Choosing N-representability conditions beyond P, Q and G: 9 electrons in 8 orbitals of the radical cation of thioacrolein

C₃H₄S⁺, the radical cation of thioacrolein (SMILES C=CC=S, with its heavy atoms numbered from the left). It lies in the xy plane. Bond lengths in Å: C1–C2 1.34; C2–C3 1.43; C3–S 1.62; C1–H5 1.08. We keep 9 electrons in 8 delocalized ROHF/6-31G orbitals of the doublet, named by their main parts, and freeze the other 28. Filled in the mean field: 1 = s(S), 2 = σ(C1–H5), 3 = πz(C3–S) + πz(C1–C2–C3), 4 = πz(C3–S) − πz(C1–C2–C3). Half filled: 5 = p(S). Empty: 6 = πz*(C2–C3–S) + πz*(C1–C2), 7 = πz*(C2–C3–S) − πz*(C1–C2), 8 = σ*(C1–H5).

H = Σ h_pq E_pq + ½ Σ (pq|rs)(E_pq E_rs − δ_qr E_ps), where E_pq = a_p†a_q + b_p†b_q, and a and b annihilate up and down electrons. Our bounds are for this finite model, defined by these rounded integrals, with h_pq = h_qp, (pq|rs) = (qp|rs) = (rs|pq) and all others zero. Repulsion integrals under 12 were replaced by their mean field. All energies are in millihartree.
h11 = −3311, h22 = −2862, h33 = −2830, h44 = −2713, h55 = −2940, h66 = −2549, h77 = −2306, h88 = −1922, h12 = −12, h25 = −2, h28 = −145, h34 = −150, h36 = −55, h37 = −7, h46 = −93, h47 = −50, h58 = −1, h67 = −32
(11|11) = 569, (11|22) = 111, (11|33) = 318, (11|44) = 274, (11|55) = 474, (11|66) = 252, (11|77) = 178, (11|88) = 109, (22|22) = 698, (22|33) = 186, (22|44) = 268, (22|55) = 121, (22|66) = 280, (22|77) = 341, (22|88) = 646, (33|33) = 343, (33|44) = 297, (33|55) = 318, (33|66) = 325, (33|77) = 302, (33|88) = 182, (44|44) = 321, (44|55) = 267, (44|66) = 293, (44|77) = 339, (44|88) = 259, (55|55) = 480, (55|66) = 260, (55|77) = 199, (55|88) = 119, (66|66) = 376, (66|77) = 344, (66|88) = 271, (77|77) = 438, (77|88) = 330, (88|88) = 652
(13|13) = 37, (14|14) = 37, (15|15) = 94, (16|16) = 22, (26|26) = 16, (27|27) = 18, (28|28) = 159, (34|34) = 101, (35|35) = 12, (36|36) = 76, (37|37) = 45, (46|46) = 66, (47|47) = 74, (67|67) = 102, (78|78) = 12
(11|12) = 23, (11|34) = 130, (11|36) = 48, (11|37) = 20, (11|46) = 99, (11|47) = 19, (11|67) = 63, (22|12) = −27, (22|34) = −88, (22|36) = 32, (22|37) = −24, (22|46) = −109, (22|47) = 51, (22|67) = −124, (33|28) = 26, (33|34) = 24, (33|36) = −37, (33|46) = 36, (33|47) = −26, (33|67) = 58, (44|28) = 46, (44|34) = −24, (44|37) = 24, (44|47) = −25, (44|67) = −18, (55|12) = 16, (55|34) = 103, (55|36) = 22, (55|46) = 80, (55|67) = 63, (66|28) = 55, (66|34) = −17, (66|36) = −54, (66|37) = −40, (66|46) = −15, (66|67) = 28, (77|28) = 69, (77|34) = −96, (77|36) = −34, (77|37) = 14, (77|46) = −53, (77|47) = −49, (77|67) = −34, (88|12) = −25, (88|28) = −24, (88|34) = −84, (88|36) = 28, (88|37) = −23, (88|46) = −103, (88|47) = 47, (88|67) = −117
(13|14) = 37, (13|16) = 27, (14|16) = 28, (24|26) = −12, (24|27) = 13, (26|27) = −17, (26|78) = −12, (27|68) = −12, (27|78) = 13, (28|34) = −21, (28|46) = −30, (28|47) = 19, (28|67) = −36, (34|36) = 23, (34|46) = 63, (34|47) = 32, (34|67) = 50, (36|37) = 23, (36|47) = 30, (36|67) = −55, (37|46) = 15, (37|47) = −39, (46|47) = −18, (46|67) = 63, (47|67) = −28

How cheaply can we bound the energy E of the lowest doublet to within 2? The variational 2-RDM (two-electron reduced density matrix) lower bound, or bootstrap, is a semidefinite program. Its unknowns are the one- and two-body moments (expectation values), and it minimizes ⟨H⟩ under conditions that the true state meets. The moments that it finds, the minimizer, need not be those of any state. They can be taken real, and averaged over spin rotations and the changes of orbitals' signs that leave H unchanged. For an open shell, averaging over rotations makes the program smaller but the bound weaker. We start with the sum rules ⟨N⟩ = 9, ⟨E_pq N⟩ = 9⟨E_pq⟩ and ⟨S²⟩ = ¾, and with ⟨O†O⟩ ≥ 0 for every O that removes two electrons (the P condition), adds two (Q) or moves one (G). At each step we try further conditions, going on to larger ones, up to a limit, if none gains much. We shortlist them by their results, and from that list keep the cheapest that meets the target, or else the cheapest that gains at least half as much as the best.

For orbital 1, say, α1 = a1†a1, β1 = b1†b1, α1′ = 1 − α1, n1 = E11, m1 = 2 − n1, q1 = n1 − 1, S1 is its spin, and z1 and s1 project on zero and single occupation. A configuration lists the number of electrons in each orbital. The upper bound comes from a truncated configuration-interaction (CI) trial state, here multireference CISD (up to two electrons moved from 22221000 or 22201200), at −16774.21. Its main configurations, with their weights rounded down, are 22221000 93.1%, 22201200 1.4%, 22021200 0.94%, 22211100 0.72%, 20221002 0.68%, 22111110 0.66%. We build several such states with the help of full CI, which is affordable here, and pick one with a small error. Full CI also guides the search, by showing how much is left to gain. Numbers are computed in floating point unless they are called proved. Proved bounds are rounded outwards. Unproved energies and gains can be off by 1 in their last digit, as we round them so that they add up. Working uses the printed numbers, an expectation value given without working uses the unrounded moments, and a 0 may be a small number rounded.

Step 1. P, Q and G give −16786.75, which leaves a gap of 12.54. We show a few of the moments, rounded, in units of 10⁻⁴. We mostly pick ones that differ a lot from the trial state's, or that a test below depends on.
moment | meaning | trial state | minimizer
q5 | excess electrons in p(S) | 0 | 606
s5 | p(S) singly occupied | 10000 | 9385
z3 | orbital 3 empty | 136 | 306
m3n6 | holes in orbital 3 times electrons in orbital 6 | 507 | 1237
m3n7 | holes in orbital 3 times electrons in orbital 7 | 288 | 619
S3·S5 | spin correlation of orbital 3 and p(S) | 1 | 93
E63² | a pair from orbital 3 to orbital 6 | −1905 | −2753
Against the trial state, the minimizer changes the terms of H that move no electrons by +27.3. Among the others, it saves most on moving a pair from orbital 3 to orbital 6 (−6.4), then an electron from orbital 3 to orbital 6 (−5.3), then an electron from orbital 3 to orbital 4 (−4.5).

Erdahl's T1 condition is ⟨O†O + OO†⟩ ≥ 0 for any sum O of products of three annihilators. The three-body terms cancel. T2 is like T1, but for products of a creator followed by two annihilators. The negative eigenvalues of the whole T1 matrix, over spin orbitals, add up to −3391 in those units, with most weight on products of the orbitals 367 (18%), 268 (7%), 278 (6%) and 457 (6%). Those of T2 add up to −13819, led by 4†36 (6%), 3†37 (4%), 3†34 (3%) and 3†36 (3%).

To find the numbered tests, we scan thousands of simple inequalities at the minimizer, and pick a few that it breaks, favouring short ones with a large estimated gain.

(1) X = β6 + β7 + α8 − α2′ − β3′ takes integer values, so X(X − 1) ≥ 0.
⟨½X(X − 1)⟩ = ⟨α2′ + β3′ + α2′β3′ − α2′β6 − α2′β7 − α2′α8 − β3′β6 − β3′β7 − β3′α8 + β6β7 + β6α8 + β7α8⟩ = 121 + 364 + 65 − 77 − 74 − 98 − 331 − 147 − 56 + 68 + 43 + 38 = −84, which is impossible. The trial state gives 0.2.

(2) The spin of p(S) can couple to orbital 3 only while that holds one electron, and S3·S5 is −¾ in a singlet and ¼ in a triplet. So S3·S5 ≤ ¼ s3.
⟨¼ s3 − S3·S5⟩ = ¼(116) − 93 = −64, which is impossible. The trial state gives 29.4.

Braces limit O to some orbitals. Three sets in braces give the orbitals for each of O's three factors. Doublet or quartet limits O to that spin. We can ask that a few orbitals have a positive reduced density matrix, with only the electron numbers and spins that the other orbitals can complete. Its higher moments are new unknowns, shared with any other condition on those orbitals.
A condition's cost is its number of Lagrange multipliers: one for an equation or inequality, and r(r + 1)/2 for each spin block with r rows, which makes 6304 for P, Q and G. Its least eigenvalue is that of its matrix at the current minimizer, in the moments' units, with a row for each distinct product of operators. Its gain is the rise in the bound when we add it and solve again. A density matrix has a row for each allowed state. Higher moments are chosen to make the least eigenvalue as large as possible, even where kept conditions share them.
To search for good orbitals for a type of condition, we estimate the gains of many choices, solve with up to three of the most promising, and list the best. Other candidates may just take the orbitals of a numbered test. In all we solve with 11 conditions, and list 8.
condition | cost | least eigenvalue | gain
(1) alone | 1 | – | 0.39
density matrix of {3,5} | 15 | −32 | 0.14
(2) for every choice of orbitals | 56 | – | 0.21
quartet T1 on {2,3,4,6,7,8} | 210 | −86 | 1.58
density matrices of {3,4,6}, {3,4,7}, {3,6,7} and {4,6,7} | 420 | −11 | 3.19
quartet T2 on {3,4,6,7}†{2,4,6,7}{3,4,6,7} | 820 | −127 | 2.90
density matrix of {3,4,6,7} | 944 | −4.5 | 5.88
T1 on {6,7}{2,4,6,7}{2,3,4,6,8} | 1008 | −130 | 3.87
We keep the density matrices of {3,4,6}, {3,4,7}, {3,6,7} and {4,6,7}, and the gap falls to 9.35.

Step 2.
moment | meaning | trial state | minimizer
q5 | excess electrons in p(S) | 0 | 485
s5 | p(S) singly occupied | 10000 | 9502
z3 | orbital 3 empty | 136 | 244
m2n6 | holes in σ(C1–H5) times electrons in orbital 6 | 31 | 306
E43 | an electron from orbital 3 to orbital 4 | 85 | −61

The negative eigenvalues of T1 add up to −2574, led by 268 (11%), 367 (8%), 457 (7%) and 247 (6%). Those of T2 add up to −10132, led by 3†26 (4%), 3†27 (3%), 4†36 (3%) and 7†38 (3%).

(3) W = 3 S3·S4 − 5 S3·S5 vanishes unless orbital 3 has an unpaired electron. If only orbital 4 has one too, W ≥ −9/4, and if only 5 has, W ≥ −5/4. If both have, W is −½ in the quartet and −3 or 4 in the doublets. So W ≥ −3 s3.
⟨3 s3 + 3 S3·S4 − 5 S3·S5⟩ = 3(178) + 3(−78) − 5(103) = −215, which is impossible. The trial state gives 155.

(4) X = β6 + β8 − α2′ takes integer values, so X(X − 1) ≥ 0.
⟨½X(X − 1)⟩ = ⟨α2′ − α2′β6 − α2′β8 + β6β8⟩ = 121 − 84 − 89 + 28 = −24, which is impossible. The trial state gives 11.7.

We solve with 12 conditions, and list 8.
condition | cost | least eigenvalue | gain
density matrix of {2,6,8} | 105 | −2.5 | 0.17
density matrix of {3,4,5} | 105 | −9.4 | 0.22
T1 on {6,7}{3,4,6}{3,4,7} | 181 | −97 | 1.49
(3) for every choice of orbitals | 336 | – | 0.13
T2 on {2,8}†{2,8}{4,6,7} | 378 | −52 | 0.36
density matrices of {1,3,5}, {3,4,5}, {3,5,6} and {3,5,7} | 420 | −9.4 | 0.25
quartet T1 on {1,2,3,4,6,7,8} | 630 | −46 | 0.90
density matrix of {3,4,6,7} | 944 | −2.0 | 2.69
We keep T1 on {6,7}{3,4,6}{3,4,7}, and the gap falls to 7.86.

Step 3.
moment | meaning | trial state | minimizer
q5 | excess electrons in p(S) | 0 | 400
s5 | p(S) singly occupied | 10000 | 9589
m2n6 | holes in σ(C1–H5) times electrons in orbital 6 | 31 | 312
m2n7 | holes in σ(C1–H5) times electrons in orbital 7 | 15 | 273
E43 | an electron from orbital 3 to orbital 4 | 85 | 25

The negative eigenvalues of T1 add up to −1995, led by 268 (12%), 247 (11%), 267 (10%) and 457 (8%). Those of T2 add up to −8042, led by 3†26 (4%), 7†38 (3%), 3†27 (3%) and 2†24 (2%).

(5) This tests the amplitude for moving an electron from orbital 6 to orbital 7 with the T1 operators u = b2a6a8, v = b2a7a8, w = a2a6b8 and x = b2a4a8, writing (u,v) for ⟨u†v + vu†⟩.
(u,u) = ⟨β2α6α8 + β2′α6′α8′⟩ = ⟨β2′ − β2′α6 − β2′α8 + α6α8⟩ = 128 − 85 − 86 + 29 = −14, which is already impossible
(v,v) = ⟨β2α7α8 + β2′α7′α8′⟩ = ⟨β2′ − β2′α7 − β2′α8 + α7α8⟩ = 128 − 67 − 86 + 53 = 28
(w,w) = ⟨α2α6β8 + α2′α6′β8′⟩ = ⟨α2′ − α2′α6 − α2′β8 + α6β8⟩ = 128 − 71 − 86 + 42 = 13
(x,x) = ⟨β2α4α8 + β2′α4′α8′⟩ = ⟨α8 + β2′α4′ − β2′α8 − α4′α8⟩ = 97 + 48 − 86 − 19 = 40
(u,v) = ⟨−a7†a6β2′ + a7†a6α8⟩ = −(−13) + 29 = 42
(u,w) = ⟨−a2†b8†b2a8⟩ = −10
(u,x) = ⟨−a6†a4β2′ + a6†a4α8⟩ = −2 + 14 = 12
(v,w) = 0
(v,x) = ⟨−a7†a4β2′ + a7†a4α8⟩ = −4 + (−8) = −12
(w,x) = 0
For O = 3u − 2v + w − x, (O,O) = 9(−14) + 4(28) + 13 + 40 − 12(42) + 6(−10) − 6(12) − 4(0) + 4(−12) − 2(0) = −645, which is impossible. The trial state gives 81.

A triangle inequality says that the probabilities of an occupation pattern on three spin orbitals and of its opposite have a nonnegative sum.
We solve with 12 conditions, and list 8.
condition | cost | least eigenvalue | gain
(5) with any coefficients | 10 | −45 | 0.41
T1 on {2}{8}{4,6,7} | 27 | −61 | 0.65
density matrices of {2,4,6}, {2,4,8}, {2,6,7} and {6,7,8} | 420 | −2.9 | 0.17
quartet T1 on {1,2,3,4,6,7,8} | 630 | −40 | 0.66
quartet T2 on {2,6,7,8}†{2,6,7,8}{4,6,7,8} | 820 | −37 | 0.38
T1 on {2,4}{6,7,8}{3,4,7,8} | 823 | −72 | 1.65
T2 on {2,3,6,7,8}†{2}{4,6,7,8} | 1030 | −46 | 0.32
all triangle inequalities | 1120 | −14 | 0.06
We keep T1 on {2,4}{6,7,8}{3,4,7,8}, and the gap falls to 6.21.

Step 4.
moment | meaning | trial state | minimizer
m4 | holes in orbital 4 | 727 | 1061
q5 | excess electrons in p(S) | 0 | 274
s5 | p(S) singly occupied | 10000 | 9718
E43 | an electron from orbital 3 to orbital 4 | 85 | 42
E63² | a pair from orbital 3 to orbital 6 | −1905 | −2224
Against the trial state, the minimizer changes the terms of H that move no electrons by +17.2. Among the others, it saves most on moving an electron from orbital 3 to orbital 4 (−4.2), then a pair from orbital 3 to orbital 6 (−2.4), then a pair from σ(C1–H5) to σ*(C1–H5) (−2.2).

The negative eigenvalues of T1 add up to −1650, led by 268 (7%), 248 (7%), 356 (6%) and 278 (6%). Those of T2 add up to −8144, led by 4†28 (3%), 3†26 (3%), 6†28 (2%) and 4†26 (2%).

We solve with 15 conditions, and list 9.
condition | cost | least eigenvalue | gain
T1 on {2,8}{2,6,7}{6,7,8} | 181 | −7.7 | 0.12
density matrices of {1,3,5}, {3,4,5}, {3,5,7} and {3,5,8} | 420 | −5.9 | 0.11
quartet T1 on {2,3,4,5,6,7,8} | 630 | −24 | 0.09
T2 on {2,3,4,6,8}†{8}{2,4,5,8} | 750 | −20 | 0.07
quartet T2 on {3,4,6,7}†{2,6,7,8}{3,6,7,8} | 820 | −22 | 0.09
all triangle inequalities | 1120 | −2.0 | 0.01
density matrices of {3,4,5,6} and {3,4,6,7} | 1888 | −2.0 | 2.18
T1 on {2,3,4,6,7,8} | 2695 | −45 | 0.75
quartet T2 on {3,4,6,7,8}†{2,4,6,7,8}{3,4,6,7,8} | 2850 | −39 | 0.32
We keep the density matrices of {3,4,5,6} and {3,4,6,7}, and the gap falls to 4.03.

Step 5.
moment | meaning | trial state | minimizer
q5 | excess electrons in p(S) | 0 | 62
m2q5 | holes in σ(C1–H5) times excess electrons in p(S) | 0 | 90
S5·S6 | spin correlation of p(S) and orbital 6 | −1 | −69
S5·S7 | spin correlation of p(S) and orbital 7 | 0 | 91
E82² | a pair from σ(C1–H5) to σ*(C1–H5) | −1629 | −1754

The negative eigenvalues of T1 add up to −1060, led by 247 (8%), 258 (8%), 248 (7%) and 357 (6%). Those of T2 add up to −5432, led by 4†28 (3%), 7†57 (3%), 6†28 (3%) and 5†28 (2%).

(6) X = α5 + β5 + α8 − α1′ − α2′ − 1 takes integer values, so X(X − 1) ≥ 0.
⟨½X(X − 1)⟩ = ⟨1 + 2 α1′ + 2 α2′ − α5 − β5 − α8 + α1′α2′ − α1′α5 − α1′β5 − α1′α8 − α2′α5 − α2′β5 − α2′α8 + α5β5 + α5α8 + β5α8⟩ = 10000 + 2(7) + 2(115) − 5031 − 5031 − 94 + 1 − 7 − 7 − 2 − 84 − 77 − 94 + 63 + 62 + 52 = −5, which is impossible. The trial state gives 6.7. Mixing in 5/11.7 ≈ 43% of the trial state would repair it, so alone it can close at most that much of the gap.

T2′ extends T2 by letting each of its two squares add its own single annihilators, on any of the same orbitals, to O.
We solve with 19 conditions, and list 12. From a long list like this one we also drop some at random, but never the best of all.
condition | cost | least eigenvalue | gain
(6) alone | 1 | – | 0.03
T1 on {8}{2,6,7}{2,4,6,7,8} | 192 | −6.9 | 0.18
T2 on {2,6,7,8}†{8}{2,4,6,7,8} | 802 | −20 | 0.12
density matrix of {1,2,5,8} | 944 | −0.31 | 0.10
all triangle inequalities | 1120 | −3.8 | 0.04
T1 on {2,3,4,6,7,8} | 2695 | −28 | 0.57
quartet T2 on {2,3,6,7,8}†{2,5,6,7,8}{4,5,6,7,8} | 2850 | −25 | 0.17
T1 on {3,4,8}{2,6,7,8}{2,3,4,5,6,7} | 3951 | −53 | 0.51
T2 on {2,4,6,7,8}†{2,6,7}{2,4,6,7,8} | 6600 | −24 | 0.29
T1 on {1,2,3,4,6,7,8} | 6958 | −30 | 0.67
T2′ on {3,4,5,6,7} | 10455 | −73 | 0.56
all of T1 | 15792 | −63 | 0.81
We keep T1 on {2,3,4,6,7,8}, and the gap falls to 3.46.

Step 6.
moment | meaning | trial state | minimizer
s5 | p(S) singly occupied | 10000 | 9919
S5·S6 | spin correlation of p(S) and orbital 6 | −1 | −66
S5·S7 | spin correlation of p(S) and orbital 7 | 0 | 91
E76 | an electron from orbital 6 to orbital 7 | −196 | −172
E82² | a pair from σ(C1–H5) to σ*(C1–H5) | −1629 | −1760

The negative eigenvalues of T1 add up to −757, led by 457 (10%), 258 (10%), 357 (9%) and 356 (8%). Those of T2 add up to −4016, led by 7†57 (4%), 6†56 (2%), 6†28 (2%) and 5†28 (2%).

We solve with 7 conditions, and list 6.
condition | cost | least eigenvalue | gain
all triangle inequalities | 1120 | −3.4 | 0.02
quartet T1 | 1596 | −26 | 0.08
T1 on {2,6,7}{4,5,6,7,8}{4,5,6,7,8} | 1843 | −28 | 0.07
quartet T2 on {2,3,4,6,7,8}†{2,4,5,6,7,8}{3,4,5,6,7,8} | 8001 | −40 | 0.09
all of T1 | 15792 | −69 | 0.24
T2 on {2,3,4,6,7,8}†{2,3,4,7}{3,4,6,7,8} | 20961 | −17 | 0.59
We keep T2 on {2,3,4,6,7,8}†{2,3,4,7}{3,4,6,7,8}, and the gap falls to 2.87.

Step 7.
moment | meaning | trial state | minimizer
S2·S5 | spin correlation of σ(C1–H5) and p(S) | 0 | 15
S5·S6 | spin correlation of p(S) and orbital 6 | −1 | −69
S5·S7 | spin correlation of p(S) and orbital 7 | 0 | 100
E43 | an electron from orbital 3 to orbital 4 | 85 | 51
E82² | a pair from σ(C1–H5) to σ*(C1–H5) | −1629 | −1743
Against the trial state, the minimizer changes the terms of H that move no electrons by +9.96. Among the others, it saves most on moving a pair from σ(C1–H5) to σ*(C1–H5) (−1.81), then an electron from orbital 3 to orbital 4 (−1.18), then an electron from orbital 6 to orbital 7 (−1.13).

The negative eigenvalues of T1 add up to −622, led by 457 (16%), 357 (11%), 356 (9%) and 456 (7%). Those of T2 add up to −2840, led by 7†57 (7%), 5†28 (4%), 6†56 (4%) and 2†25 (3%).

(7) While p(S) holds one electron, the other orbitals have spin 0 or 1, to make ½ in all. Then S5·S = ½(S² + S5² − (S − S5)²) is ¾ or −¼. So S5·S ≤ ¾ s5.
⟨S5·S⟩ = ⟨¾ s5 + S1·S5 + S2·S5 + S3·S5 + S4·S5 + S5·S6 + S5·S7 + S5·S8⟩ = ¾(9898) + 0 + 15 + 15 + (−33) + (−69) + 100 + (−3) = 7448.5
⟨¾ s5 − S5·S⟩ = ¾(9898) − 7448.5 = −25, which is impossible. The trial state gives 0.

We solve with 8 conditions, and list 7.
condition | cost | least eigenvalue | gain
(7) alone | 1 | – | 0.07
(7) for every choice of orbitals | 8 | – | 0.08
density matrices of {1,2,3}, {1,2,4}, {1,2,8} and {5,6,7} | 420 | −11 | 0.04
density matrix of {1,2,4,8} | 944 | −0.12 | 0.04
all triangle inequalities | 1120 | −1.4 | 0.00
all of T1 | 15792 | −82 | 0.19
T2 on {1,2,4,5,7}†{1,5,6,7,8}{2,3,6,7,8} | 25675 | −65 | 0.04
We keep all of T1, and the gap falls to 2.68.

In one more step we solve with 4 conditions, but the one that we would keep narrows the gap by under 1%. We stop without it.

These seven additions cost 42760, and fall short of the target. Leaving out each addition in turn would lose 0.00, 0.00, 0.00, 1.73, 0.00, 0.54 and 0.19. For comparison, P, Q and G would leave 5.99 with all of T1 at a cost of 15792, or 1.96 with all of T2′ at a cost of 164856.

For the member of the multiplet with Sz = S, which S₊ annihilates, instead of the average over rotations, P, Q and G alone would cost 18200 and leave an energy gap of 10.95.

For the conditions that we kept, the Lagrange multipliers write H as a constant plus terms with nonnegative expectation values (a sum-of-squares certificate, too long to print). Rounding them and the trial state, checking in exact arithmetic and rounding the result outwards proves −16776.90 ≤ E ≤ −16774.21.
Evaluating the certificate in the trial state shows where the remaining gap is, rounded so as to add up: 0.52 in P, 0.18 in Q, 0.82 in G, 0.66 in the density matrices of {3,4,5,6} and {3,4,6,7}, 0.29 in T2 on {2,3,4,6,7,8}†{2,3,4,7}{3,4,6,7,8} and 0.21 in all of T1. The other conditions have under 0.01 each. Full CI gives −16775.93, so 1.72 of the gap is the trial state's own error.